Casimir inequalities for the spin-(½, 2, ½) Heisenberg branched chain

Each cell n ∈ ℤ has spins aₙ, bₙ and cₙ of lengths ½, 2 and ½ (ħ = 1), and

H = Σₙ [4 (aₙ·cₙ + cₙ·aₙ₊₁) + 3 aₙ·bₙ].

Bound the ground-state energy per cell, e, in exact rationals by adding angular momenta.

Bounds and percentage ranges are rounded outwards (lower ends down, upper ends up), but a fraction's decimal after ≈ is rounded to the nearest. The gap and percentages come from the printed bounds.

Averaged over n, let x = ⟨aₙ·cₙ + cₙ·aₙ₊₁⟩/2 and y = ⟨aₙ·bₙ⟩, so that e = 8x + 3y. A block here is two groups of spins, with one coupling inside each and one between them. The pairs in a group of total length A add up to [A(A + 1) − Σs(s + 1)]/2, and groups of lengths A ≥ B have a scalar product in [−B(A + 1), AB]. A block's lowest level, averaged over its images under the lattice's symmetries, is a linear inequality on the means, and a linear program combines these.

Single bonds give x ≥ −3/4 and y ≥ −3/2, so e ≥ −6 − 9/2 = −21/2 = −10.5.

Blocks of three spins:
- c₁·(a₁ + a₂) ≥ −½×(1 + 1), so x ≥ −1/2 (the last optimum had −3/4).
- a₁·(b₁ + c₁) ≥ −½×(5/2 + 1), so x + y ≥ −7/4 (was −9/4).
Then e = 5x + 3(x + y) ≥ −5/2 − 21/4 = −31/4 = −7.75. An optimal point is x = −1/2, y = −5/4.

Blocks of four spins:
- a₂·(c₁ + b₂ + c₂) ≥ −½×(3 + 1), so 2x + y ≥ −2 (was −9/4).
Then e = 2x + 3(2x + y) ≥ −1 − 6 = −7. An optimal point is x = −1/2, y = −1. Such blocks of five or six gain nothing in x and y alone.

All two-group blocks of up to six among seven consecutive spins (ordered a₁, b₁, c₁, a₂, …), with 13 unknowns, stay at −7.

From above, take products of blocks in which two groups at full length are coupled to their least total spin. The projection theorem gives the moments, and a bond between blocks has their product. Periods of 1, 2 and 3 cells were searched.
- Single spins, repeated every cell: point a₁ up and b₁, c₁ down. Then x = −1/4 and y = −1, so e ≤ −5.
- Pairs, repeated every cell: couple b₁ with a₁ to total spin 3/2, pointing up, so that ⟨a₁·b₁⟩ = −3/2, ⟨bᶻ₁⟩ = 9/5 and ⟨aᶻ₁⟩ = −3/10; point c₁ up. Then x = −3/20 and y = −3/2, so e ≤ −57/10 = −5.7.
- Up to five spins, repeated every cell: couple b₁ + c₁ (spin 5/2) with a₁ to total spin 2, pointing up, so that ⟨a₁·b₁⟩ = −7/5, ⟨a₁·c₁⟩ = −7/20, ⟨bᶻ₁⟩ = 28/15, ⟨cᶻ₁⟩ = 7/15 and ⟨aᶻ₁⟩ = −1/3. Then x = (−7/45 − 7/20)/2 = −91/360 and y = −7/5, so e ≤ −56/9 ≈ −6.2222.

Numerically, locally translation-invariant density matrices on 8 spins certify e ≥ −6.5988 (0.5 s for the best cluster tried), and a matrix-product state of bond dimension 16 certifies e ≤ −6.59659 (0.7 s). The gap between the rational bounds −7 and −56/9 is 0.778, about 12% of |e| ≈ 6.59659. By the numerical bounds, the rational lower bound's own error is 51 to 52% of that gap.

The matrix-product state has x = −0.3377 and y = −1.2983 (uncertified). Its excess over −7 is the sum of each inequality's slack times its multiplier:

inequality | slack | multiplier | product
x ≥ −1/2 | 0.1623 | 2 | 0.3246
2x + y ≥ −2 | 0.0263 | 3 | 0.0789

These products, from the rounded means, add up to 0.4035.

With coupling J on the y bonds, e = 8x + Jy. The inequalities above give:

J | optimal x, y | e ≥
0 to 4 | −1/2, −1 | −4 − J
4 to 16 | −1/4, −3/2 | −2 − (3/2)J